XY ring of five spins with a mode that stretches two bonds

With Pauli matrices X, Y, Z, and no cut-off on the quanta, whose energy is the unit,
H = h + a†a + gV(a + a†), g = 0.4,
h = X₁ + X₂ + X₃ + X₄ + X₅ − 0.25(X₁X₂ + Y₁Y₂ + X₁X₅ + Y₁Y₅ + X₂X₃ + Y₂Y₃ + X₃X₄ + Y₃Y₄ + X₄X₅ + Y₄Y₅),
V = X₁X₂ + Y₁Y₂ + X₃X₄ + Y₃Y₄.
Enclose the lowest energy E.

Bounds are rounded outwards (lower ones down, upper ones up). Gaps come from the printed numbers.

h has the lowest level −6.313. With |A|² = A†A, dropping |a + gV|² leaves h − 0.16V² ≥ −7.602, where
V² = 4 − 2(Z₁Z₂ + Z₃Z₄) + 2(X₁X₂X₃X₄ + X₁X₂Y₃Y₄ + Y₁Y₂X₃X₄ + Y₁Y₂Y₃Y₄).
The bound ignores the commutators
C = [h, V] = 2i(Y₁Z₂ + Z₁Y₂ + Y₃Z₄ + Z₃Y₄) + 0.5i(X₁Z₂Y₃ − Y₁Z₂X₃ + Z₁X₂Y₅ − Z₁Y₂X₅ − X₂Z₃Y₄ + Y₂Z₃X₄ + X₃Z₄Y₅ − Y₃Z₄X₅),
D = [V, C] = −4(X₁ + X₂ + X₃ + X₄) + X₁X₅ + Y₁Y₅ + X₄X₅ + Y₄Y₅ + 2(X₂X₃ + Y₂Y₃) − 2(X₁Z₂Z₃X₄ + Y₁Z₂Z₃Y₄),
C†C = 18 − 2(X₂ + X₃) − 4X₅ + 8(X₁X₂ + X₃X₄) − 0.5(Z₁Z₃ + Z₂Z₄ + Z₂Z₅ + Z₃Z₅) − 2(X₁X₂X₃ + Y₁X₂Y₃ − X₁Z₂Z₄ + X₁X₂X₅ + X₁Y₂Y₅ − Z₁Z₃X₄ + X₂X₃X₄ + Y₂X₃Y₄ + X₃X₄X₅ + Y₃X₄Y₅) + 0.5(X₁X₂X₃X₄ + X₁Y₂X₃Y₄ + Y₁X₂Y₃X₄ + Y₁Y₂Y₃Y₄ + Z₁X₂X₃Z₄ + X₁X₂X₃X₅ + X₁Y₂X₃Y₅ + Y₁X₂Y₃X₅ + Y₁Y₂Y₃Y₅ − X₁Z₂Z₄X₅ − Y₁Z₂Z₄Y₅ − Z₁Z₃X₄X₅ − Z₁Z₃Y₄Y₅ + X₂X₃X₄X₅ + X₂Y₃X₄Y₅ + Y₂X₃Y₄X₅ + Y₂Y₃Y₄Y₅) + 8(Y₁Z₂Y₃Z₄ + Y₁Z₂Z₃Y₄ + Z₁Y₂Z₃Y₄) + 8.5Z₁Y₂Y₃Z₄ + 2(Y₁Z₂X₃Z₄Y₅ − Y₁Z₂Y₃Z₄X₅ + Z₁X₂Y₃Z₄Y₅ + Z₁X₂Z₃Y₄Y₅ + Z₁Y₂X₃Z₄Y₅ − Z₁Y₂Z₃Y₄X₅) − 4Z₁Y₂Y₃Z₄X₅.

Eigenstates have ⟨[H, Va]⟩ = ⟨(C − V)a − gV²⟩ = 0. Adding cg times this and its adjoint turns the square into |a + g(1 − c)V − gcC|², and leaves h − g²[(1 + c²)V² − c(1 − c)D + c²C†C]. Its lowest level, a lower bound on E for any c, is at least −7.522 at c = 0.03, −7.482 at 0.05, −7.424 at 0.1, −7.430 at 0.15 and −7.503 at 0.2 (near the best of eleven values tried, 10 ms in all). For c = 0.1 the operator is
h − 0.1616V² + 0.0144D − 0.0016C†C.

The adiabatic bound works with the coordinate q = (a + a†)/2 instead. The zero-point energy of an oscillator of frequency κ gives a†a ≥ (1 − κ²)q² − (1 − κ)/2, and what is left can be minimized at each q. The lowest level of h + 0.8qV is concave in q, so it lies above its chords, and its slope is at most 3.2 in size. At q = −2, −1.75, …, 2 it is at least −10.705, −10.073, −9.461, −8.871, −8.304, −7.762, −7.249, −6.765, −6.313, −5.894, −5.508, −5.158, −4.849, −4.636, −5.008, −5.745, −6.518. With κ = 0.2 the worst piece is −6.036 + 2.268q + 0.96q² − 0.4, at q ≈ −1.181, so E ≥ −7.776. A finer and wider grid gives −7.773 at κ = 0.2, and a coherent state at q = −1.125 gives E ≤ −7.317.

Ritz gives −6.877 with 1 quantum, −7.138 with 2, −7.325 with 4 and −7.36197 with 8. From below, E ≥ x if every 32×32 pivot Fₙ = h + n − x − (n + 1)g²VFₙ₊₁⁻¹V is positive, where a completed square shows Fₙ ≥ n/2 for large n. With that and Ritz at 24 quanta, E is in [−7.3621871, −7.3621870] (70 ms). Relative to the shift from h's level (≈ 1.05) the gaps are 23% (square), 5.9% (commutator) and 39% (adiabatic).

uncertified means | h | V² | D | C†C
lowest level at c = 0 | −6.10 | 9.36 | 18.98 | 48.04
at c = 0.1 | −6.06 | 9.59 | 18.64 | 48.80
Ritz state, with ⟨a†a⟩ ≈ 1.3 | −6.01 | 9.66 | 18.28 | 50.31

As g varies, with the lower bounds on the left:
g | square | commutator (c) | adiabatic (κ) | E | coherent state
0.1 | −6.382 | −6.369 (0.15) | −6.551 (0.75) | [−6.365, −6.364] | −6.361
0.2 | −6.597 | −6.546 (0.15) | −6.839 (0.55) | [−6.530, −6.529] | −6.515
0.3 | −6.987 | −6.878 (0.15) | −7.220 (0.35) | [−6.841, −6.840] | −6.811
0.4 | −7.602 | −7.424 (0.1) | −7.773 (0.2) | [−7.363, −7.362] | −7.317
0.6 | −9.776 | −9.518 (0.1) | −9.878 (0.05) | [−9.434, −9.433] | −9.391
0.8 | −13.520 | −13.314 (0.05) | −13.716 (0.05) | [−13.238, −13.237] | −13.214